Which solvable potential comes closest to a charge screened by an exponential cloud?

In the continuum in three dimensions, H = −½∇² + V(r) in atomic units, with V(r) = −(1/r + 0.25)e^(−0.5r). With n radial nodes, bound the level (n = 0, ℓ = 0) by pointwise comparison with solvable potentials. Errors, in brackets, are relative to the binding energy.

Bounds are rounded outwards (lower ones down, upper ones up). Errors and the gap come from the printed numbers.

Let U be V plus the centrifugal term. If U − W ≥ c everywhere, min–max puts each level above c plus W's level, and U − W ≤ c puts it below. Each c is proved in interval arithmetic, for rounded parameters. Only some of the forms tried are listed. On each side the last is the best, leaving aside any that barely improves on a simpler one. Errors are measured from the middle of the node count's interval.

For n = 0, ℓ = 0, U = −(1/r + 0.25)e^(−0.5r), and a validated node count gives −0.26859 < E < −0.26858.
- The Kratzer form, W = ½[s(s − 1)/r² − b/r], has the level ½[−b²/(2n + 2s)²]. With s = 0.89 and b = 1.56: W = −0.04895/r² − 0.78/r and U − W ≥ 0, tightest at r ≈ 0.45 and ∞. Adding ½[−(1.56/1.78)²] ≈ −0.38404 gives E ≥ −0.385 (43%).
- The Eckart form, W = ½[s(s − 1)α²/sinh²(αr) − bα coth(αr)], has the level ½[−b²/(2n + 2s)² − α²(n + s)²] if b > 2α(n + s)². With α = 0.28, s = 1 and b = 2.02: W = −0.2828 coth(0.28r) and U − W ≥ 0.27799, tightest at r ≈ 0.88. Adding ½[−(2.02/2)² − 0.28²] ≈ −0.54925 gives E ≥ −0.2713 (1.0%).
- Coulomb, with s = 1 and b = 1.97: W = −0.985/r and U − W ≤ 0.2269, tightest at r ≈ 1.0. Adding ½[−(1.97/2)²] ≈ −0.4851 gives E ≤ −0.258 (3.9%).
- Eckart, with α = 0.25, s = 1 and b = 2: W = −0.25 coth(0.25r) and U − W ≤ 0.26509, tightest at r ≈ 1.9. Adding ½[−(2/2)² − 0.25²] ≈ −0.53125 gives E ≤ −0.2661 (0.93%).
- From above, the search found no gain from moving s away from 1 in the Coulomb form.
The gap is 1.9%. This is how far the two best curves lie from U:
r | 0.29 | 0.68 | 1.4 | 2.5 | 4
probability inside r | 2% | 15% | 51% | 85% | 98%
Eckart, below | 0.01333 | 0.00055 | 0.00117 | 0.00371 | 0.00453
Eckart, above | 0.00987 | 0.00503 | 0.00072 | 0.00054 | 0.00450